Thermal correlation of the spin-½ Ising antiferromagnet in a tilted field on the edge-decorated diamond lattice at T = 4

The infinite edge-decorated diamond lattice has sites A to F in each cell (x,y,z). The bonds are A–B, A–F(0,0,−1), B–C, B–D, B–E(−1,0,0), C–F(0,−1,0), D–F, E–F and their translates, where a bare letter means cell 0. Each site has Pauli matrices X, Y, Z, and H is the sum of ZᵢZⱼ over bonds and −Xᵢ − Zᵢ over sites. Bound ⟨Z₁Z₂⟩, where spin 1 is on A and spin 2 is on B, in any equilibrium state at temperature T = 4 that has all of H's symmetries.

Bounds are rounded outwards (lower ones down, upper ones up), unless marked "about". Gaps come from the printed numbers.

In equilibrium no local operator a can lower the free energy, which gives the energy–entropy balance ⟨a†[H,a]⟩/T ≥ ⟨a†a⟩ ln(⟨a†a⟩/⟨aa†⟩). The right side is convex, and so at least its tangent (1 + t)⟨a†a⟩ − c⟨aa†⟩ whenever c ≥ eᵗ.

Number the nearby sites 3 = F(0,0,−1), 4 = C, 5 = D, 6 = E(−1,0,0). Then [H, X₁] = 2iY₁Z₂ + 2iY₁Z₃ − 2iY₁ and [H, Z₁] = 2iY₁, and so on. Symmetry, with complex conjugation, reduces the averages needed below to m₁ = ⟨Z₁Z₂⟩, m₂ = ⟨Z₂⟩, m₃ = ⟨Z₁⟩, m₄ = ⟨X₂⟩, m₅ = ⟨X₁⟩, m₆ = ⟨X₁Z₂⟩, m₇ = ⟨Z₁X₂⟩, m₈ = ⟨Z₁Z₂Z₄⟩, m₉ = ⟨Z₁Z₄⟩, m₁₀ = ⟨Z₁Z₂Z₃⟩, m₁₁ = ⟨Z₂Z₃⟩, m₁₂ = ⟨Y₁Y₂⟩ and m₁₃ = ⟨X₁Z₂Z₃⟩. Each inequality is scaled to whole numbers.

For a lower bound:
a = X₁X₂ + iX₁Y₂ + iY₁X₂ − Y₁Y₂ has ⟨a†a⟩ = 4 + 4m₁ − 4m₂ − 4m₃, ⟨aa†⟩ = 4 + 4m₁ + 4m₂ + 4m₃ and ⟨a†[H,a]⟩ = −16 − 48m₁ + 24m₂ + 40m₃ + 4m₄ + 4m₅ − 4m₆ − 4m₇ + 24m₈ − 24m₉ + 8m₁₀ − 8m₁₁, and with t = −1/4, c = 11/14 gives −27 − 83m₁ + 85m₂ + 113m₃ + 7m₄ + 7m₅ − 7m₆ − 7m₇ + 42m₈ − 42m₉ + 14m₁₀ − 14m₁₁ ≥ 0.
a = X₁ + X₁Z₂ + iY₁ + iY₁Z₂ has ⟨a†a⟩ = 4 − 4m₁ + 4m₂ − 4m₃, ⟨aa†⟩ = 4 + 4m₁ + 4m₂ + 4m₃ and ⟨a†[H,a]⟩ = −8m₁ + 8m₂ + 4m₄ + 4m₅ + 4m₆ − 4m₇ − 8m₁₀ + 8m₁₁, and with t = 1/2, c = 5/3 gives 2 + 32m₁ + 8m₂ + 38m₃ + 3m₄ + 3m₅ + 3m₆ − 3m₇ − 6m₁₀ + 6m₁₁ ≥ 0.
a = X₁Z₂ + iY₁ + Z₁ has ⟨a†a⟩ = 3 − 2m₁ + 2m₅, ⟨aa†⟩ = 3 + 2m₁ − 2m₅ and ⟨a†[H,a]⟩ = 8 − 10m₁ − 4m₂ + 4m₃ + 2m₄ + 6m₅ − 2m₆ + 4m₁₁ − 2m₁₂ + 2m₁₃, and with t = 3/2, c = 9/2 gives 16 + 23m₁ − 2m₂ + 2m₃ + m₄ − 25m₅ − m₆ + 2m₁₁ − m₁₂ + m₁₃ ≥ 0.
a = X₂ + iY₂ + Z₁X₂ + iZ₁Y₂ has ⟨a†a⟩ = 4 − 4m₁ − 4m₂ + 4m₃, ⟨aa†⟩ = 4 + 4m₁ + 4m₂ + 4m₃ and ⟨a†[H,a]⟩ = −24m₁ + 24m₃ + 4m₄ + 4m₅ − 4m₆ + 4m₇ − 24m₈ + 24m₉, and with t = 3/2, c = 9/2 gives 8 + 22m₁ + 28m₂ + 14m₃ + m₄ + m₅ − m₆ + m₇ − 6m₈ + 6m₉ ≥ 0.
a = X₁ − X₁Z₂ − iY₁ + iY₁Z₂ has ⟨a†a⟩ = 4 − 4m₁ − 4m₂ + 4m₃, ⟨aa†⟩ = 4 + 4m₁ − 4m₂ − 4m₃ and ⟨a†[H,a]⟩ = 16 − 24m₁ − 24m₂ + 16m₃ + 4m₄ + 4m₅ − 4m₆ + 4m₇ + 8m₁₀ + 8m₁₁, and with t = 3/2, c = 9/2 gives 12 + 22m₁ − 14m₂ − 24m₃ + m₄ + m₅ − m₆ + m₇ + 2m₁₀ + 2m₁₁ ≥ 0.
Added with weights 1, 11, 3, 7, 26, these make 411 + 1064m₁ − m₂ + 11m₃ + 76m₄ − 2m₅ − 10m₆ − 7m₇ + 110m₁₁ − 3m₁₂ + 3m₁₃ ≥ 0. As no m exceeds 1 in size, m₁ ≥ −317/532, about −0.596.

For an upper bound:
a = X₂ has ⟨a†a⟩ = 1, ⟨aa†⟩ = 1 and ⟨a†[H,a]⟩ = −8m₁ + 2m₂, and with t = 0, c = 1 gives −4m₁ + m₂ ≥ 0.
a = X₁ + iY₁ has ⟨a†a⟩ = 2 − 2m₃, ⟨aa†⟩ = 2 + 2m₃ and ⟨a†[H,a]⟩ = −4 − 8m₁ + 8m₂ + 4m₃ + 2m₅, and with t = −1/8, c = 23/26 gives −51 − 104m₁ + 104m₂ + 235m₃ + 26m₅ ≥ 0.
a = X₂ − iY₂ has ⟨a†a⟩ = 2 + 2m₂, ⟨aa†⟩ = 2 − 2m₂ and ⟨a†[H,a]⟩ = 4 − 16m₁ + 4m₂ − 16m₃ + 2m₄, and with t = 1/4, c = 9/7 gives 15 − 56m₁ − 57m₂ − 56m₃ + 7m₄ ≥ 0.
Added with weights 422, 3, 13, these make 42 − 2728m₁ − 7m₂ − 23m₃ + 91m₄ + 78m₅ ≥ 0. As no m exceeds 1 in size, m₁ ≤ 241/2728, about 0.088.

Imposing this for every a on k connected sites, at 12 equally spaced t up to ±1.375, with stationarity and positive density matrices on k + 1 sites, is a semidefinite program. Gaps are relative to the size of the last interval's midpoint, −0.233.
k | shapes of k sites | unknown averages | m₁ ≥ | m₁ ≤ | gap | time
1 | 2 | 9 | −0.991 | 0.011 | 430% | 0.1 s
2 | 1 | 37 | −0.459 | −0.086 | 160% | 0.2 s
3 | 2 | 133 | −0.307 | −0.158 | 64% | 6 s

At k = 3, the range is [−0.887, 0.927] without the balance inequalities, [−0.885, −0.156] with only the negative t, [−0.309, −0.122] with only the positive t, and [−0.322, −0.156] with four t up to ±1.125. Leaving out stationarity gives [−0.320, −0.148]. At other temperatures, with the t spaced to suit, it is [−0.063, −0.056] at T = 16, [−0.132, −0.100] at T = 8, [−0.675, −0.217] at T = 2 and [−0.875, −0.232] at T = 1.